Making a bootstrap see the offset charge of a Cooper-pair box with Josephson energy −cos φ

An island has H = 4(n − g)² + V in units of e²/2C, with V = −cos φ and offset charge g = 0.5. The phase has period 2π, and n = −i d/dφ counts Cooper pairs, with no cut-off. Bound the ground energy E₀.

Bounds, including those on the charging energy, ε and the shift, are rounded outwards (lower ones down, upper ones up). Gaps and percentages come from the printed numbers.

The charging energy is 4n² − 4n + 1. With u = exp(iφ), n − g has the same commutators as n, so squares alone can't prove more than the ground energy at g = 0. But charges are integers, which makes P = n(n − 1) nonnegative.

Subtracting
  3.2n(n − 1)
leaves the charging energy 0.8n² − 0.8n + 1, which is at least 0.8 for all real n. Its offset can only raise the energy, so E₀ ≥ 0.8 + min ε, where ε is the local energy of any exp F under 0.8n² + V. Take
  F = 0.66 cos φ
  ∂F = −0.66 sin φ
  ε = −0.17424 − 0.472 cos φ + 0.17424 cos 2φ
A sum of squares proves ε ≥ −0.51, so E₀ ≥ 0.29. On the charge states −1, 0, 1, 2,
  H = [9, −0.5, 0, 0; −0.5, 1, −0.5, 0; 0, −0.5, 1, −0.5; 0, 0, −0.5, 9],
and the vector (0.06, 1, 1, 0.06) gives E₀ ≤ 0.47071.

Level L imposes ⟨O†O⟩ ≥ 0 on products of up to L of V's exponentials, or up to L − 1 and one charge, and ⟨O†PO⟩ ≥ 0 on products of up to L − 1. The duals are checked exactly. The gap is the distance to the best upper bound, relative to the shift E₀(g) − E₀(0) ≈ 0.592.

L | free moments | lower bound without P | with P | gap | seconds
1 | 5 | −0.22 | 0.29 | 0.31 | 0.01
2 | 11 | −0.1233 | 0.47002 | 0.0011 | 0.01
3 | 17 | −0.121782 | 0.4706526 | 3.0×10⁻⁶ | 0.02

A trial state with |n| ≤ 30 gives E₀ ≤ 0.4706544. At g = 0, the last bound without P and a similar trial state put E₀(0) in [−0.121782, −0.1217655], so the shift lies in [0.5924181, 0.5924364]. At level 2 the heaviest term with P is about 3.2 O†PO, with O ≈ 1 − 0.1u − 0.1u⁻¹, rounded to tenths and without any smaller terms.

kept at level 2 (selected cases) | lower bound | part of the full gain
no P | −0.1233 | 0%
only ⟨P⟩ ≥ 0 | 0.3626 | 81.9%
everything | 0.4700 | 100%

The last optimum without P has ⟨n⟩ = g and ⟨n(n − 1)⟩ = −0.22, which no integer charge allows.

As the offset varies:

g | E₀, from level 2 and a trial state
0.1 | [−0.0886, −0.0864]
0.2 | [0.0141, 0.0173]
0.3 | [0.1755, 0.1798]
0.4 | [0.3657, 0.3678]